An image state above a polarizable sheet in a pressing field

A sheet with screening length r₀ = 200 gives v = 0.25/z − 0.25∫₀^∞ e^(−t) dt/(z + 100t). In atomic units H = −½ d²/dz² + V on the continuum z > 0, with a hard wall at 0 and V = −v + 0.0001z. Enclose E, the lowest level.

Bounds are rounded outwards (lower ones down, upper ones up), and coefficients so as to raise the parabola. Gaps and percentages come from the printed numbers.

Near 0, v ≈ 0.25/z − 0.0025 ln(56.15/z), and far out v ≈ 25/z² − 5000/z³. Since V ≥ −0.25/z, the Coulomb level with no nodes, n = 1, gives E ≥ −0.25²/(2·1²) = −1/32. V is concave in z², so it lies below the parabola −0.03285 + 0.00014z² that touches at z = 9.5. Its frequency is ω = √0.00028, so E ≤ −0.03285 + 1.5ω ≤ −0.00775.

The positive function ψ = z (z + 2.4)^(−0.0228) exp(−0.2405z) has
  Hψ/ψ = V − 0.028920125 + 0.25/z − 0.0149834/(z + 2.4) − 0.01165992/(z + 2.4)².
Interval arithmetic shows that this exceeds −0.0243 everywhere, so by Barta's theorem E does too.
Some values, each from the unrounded v:
z | z·v | V | parabola | Hψ/ψ
0.2 | 0.247 | −1.24 | −0.0328 | −0.0223
0.6 | 0.243 | −0.405 | −0.0328 | −0.0237
2 | 0.233 | −0.116 | −0.0323 | −0.0242
3 | 0.227 | −0.0754 | −0.0316 | −0.0242
5 | 0.218 | −0.0430 | −0.0294 | −0.0242
6 | 0.213 | −0.0350 | −0.0278 | −0.0242
9 | 0.203 | −0.0216 | −0.0215 | −0.0242
20 | 0.175 | −0.00677 | 0.0232 | −0.0239
30 | 0.158 | −0.00228 | 0.0932 | −0.0233

Temple's E ≥ ⟨H⟩ − variance/(ρ − ⟨H⟩) needs a floor ρ under all but one level. Counting nodes in a staircase below V gives ρ = −0.002. The trial φ = z exp(−0.25z) has Hφ = z (−0.03125)exp(−0.25z) + (V + 0.25/z)φ, so ⟨H⟩ ≈ 0.031250 − 0.055987 + 0.000600 = −0.024137, the first term being kinetic, with variance 1.16e-6. Subtracting 1.16e-6/0.0221 gives E ≥ −0.02419.

Lehmann's and Ritz's bounds from z (1 + (α − 0.25)z)exp(−αz), with a geometric sequence of α chosen afresh in each row. The moments (uncertified) are Ritz's, and the variance is that of the mixture with the highest Temple bound. Gaps are relative to the last ⟨v⟩.
functions | first α | ratio | ⟨z⟩ | ⟨v⟩ | variance | lower | upper | gap/⟨v⟩ | seconds, given the α
1 | 0.25 | – | 6.00 | 0.0560 | 1.2e-6 | −0.024190 | −0.024137 | 9.7e-4 | 0.01
2 | 0.24 | 1.5 | 6.16 | 0.0545 | 4.0e-8 | −0.0241592 | −0.0241573 | 3.5e-5 | 0.02
3 | 0.24 | 1.5 | 6.16 | 0.0545 | 4.0e-8 | −0.02415826 | −0.02415732 | 1.7e-5 | 0.02
5 | 0.2 | 1.3 | 6.17 | 0.0545 | 1.0e-8 | −0.02415774 | −0.02415753 | 3.9e-6 | 0.03
8 | 0.2 | 1.3 | 6.17 | 0.0545 | 7.4e-10 | −0.024157550 | −0.024157536 | 2.6e-7 | 0.03

So −0.024157550 ≤ E ≤ −0.024157536. Half of the variance comes from z < 2.0 with one function, and from z < 17 with 8. Relative to ⟨v⟩, the earlier lower bounds fall short of the best upper one by 13% (Coulomb) and 0.26% (Barta).

Varying r₀:
r₀ | parabola | lower | upper
70 | −0.00379 | −0.018276 | −0.018275
140 | −0.00654 | −0.022469 | −0.022468
200 | −0.00775 | −0.024158 | −0.024157
280 | −0.00873 | −0.025481 | −0.025480
560 | −0.01031 | −0.027498 | −0.027497